Two proposed lower bounds for He₂³⁺ at R = 1.6

In atomic units and in the continuum, h = −∇²/2 − 2/r₁ − 2/r₂, with the centres fixed 1.6 apart. E is its lowest level.
Test these claims.
(a) exp(−2r₁ − 2r₂) has the local energy −4 − 4·cos θ, with θ the angle at the electron. Where r₁ = r₂ = 1.6, θ = 60°, and the electron is mostly closer, so E ≥ −4 − 2.
(b) The 1s orbital of the first centre is that atom's exact ground state, so perturbing it to first order gives E ≥ −2 − 2·(1 − 4.2·e^(−6.4))/1.6.

Final and intermediate bounds are rounded outwards (lower ones down, upper ones up) unless marked otherwise, with their coefficients and those of P rounded in the safe direction. The gap comes from the printed bounds.

1. A bound that holds. Put ξ = (r₁ + r₂)/1.6, η = (r₂ − r₁)/1.6, x = η² and ψ = (ξ + c)^σ·e^(−pξ)P(x), with σ = 6.4/(2p) − 1. Then hψ/ψ + 2p²/1.6² = (GP/P − f)/(2r₁r₂), where y = 1/(ξ + c),
f = σ[2pc + σ + 1 − 2(p(c² − 1) + cσ)y + (σ − 1)(c² − 1)y²] and GP = (1 − x)(p²P − 2P′ − 4xP″) + 4xP′.
By Barta's inequality, P > 0 and GP ≥ P·max f prove that h is at least −2p²/R², with R the distance between the centres. P comes from the power series, and a polynomial is nonnegative on [0, 1] if its coefficients' running sums are.
At p = 2.14, σ = 6.4/4.28 − 1 ≈ 0.49533, and c = 0.9 gives f ≤ 2.649 − 0.038y + 0.048y² ≤ 2.649 for 0 < y ≤ 1/1.9.
P = 1 + 0.965x + 0.256x² has GP − 2.649P = 0.0006 + 0.001429x + 1.1949196x² − 1.1723776x³, with running sums 0.0006, 0.002029, 1.1969486, 0.024571.
So E ≥ −2·2.14²/1.6² ≥ −3.578.

2. A trial state. Take e^(−1.9ξ)Y with Y = 1 + 1.1η². The volume element is (ξ² − η²)dξ dη. So for charges Z₁ and Z₂ and a decay rate w in ξ, ⟨h⟩ = 2⟨w²(ξ² − 1) + (1 − η²)Y′²/Y² − R(Z₁ + Z₂)ξ − R(Z₁ − Z₂)η⟩/(R²⟨ξ² − η²⟩), with separate averages over ξ and η. The weight e^(−3.8ξ) on ξ > 1 gives ⟨ξ⟩ = 24/19 and ⟨ξ²⟩ = 601/361. Also
Y² = 1 + 2.2η² + 1.21η⁴ and (1 − η²)Y′² = 4.84η² − 4.84η⁴.
The weight Y² has mean 2963/1500 on |η| < 1, and gives ⟨η²⟩ = 9935/20741 and ⟨(1 − η²)Y′²/Y²⟩ = 968/2963. So
⟨h⟩ ≈ 2(1.9²·0.6648 + 0.32670 − 6.4·1.2632)/(1.6²(1.6648 − 0.47900)), and ⟨h⟩ ≤ −3.529.

3. The claims.
(a) comes to −6. That's true, as E ≥ −3.578, but the argument fails. Barta's bound needs the least local energy anywhere, however unlikely the place. On the axis beyond either centre θ = 0, which gives −8.
(b) comes to −3.242 (rounded down), and is false: the trial state lies at least 0.287 below it. E is concave in the second charge, so its tangent is an upper bound.

Result: −3.578 ≤ E ≤ −3.529. The gap is 1.4% of the trial state's total binding, 3.529.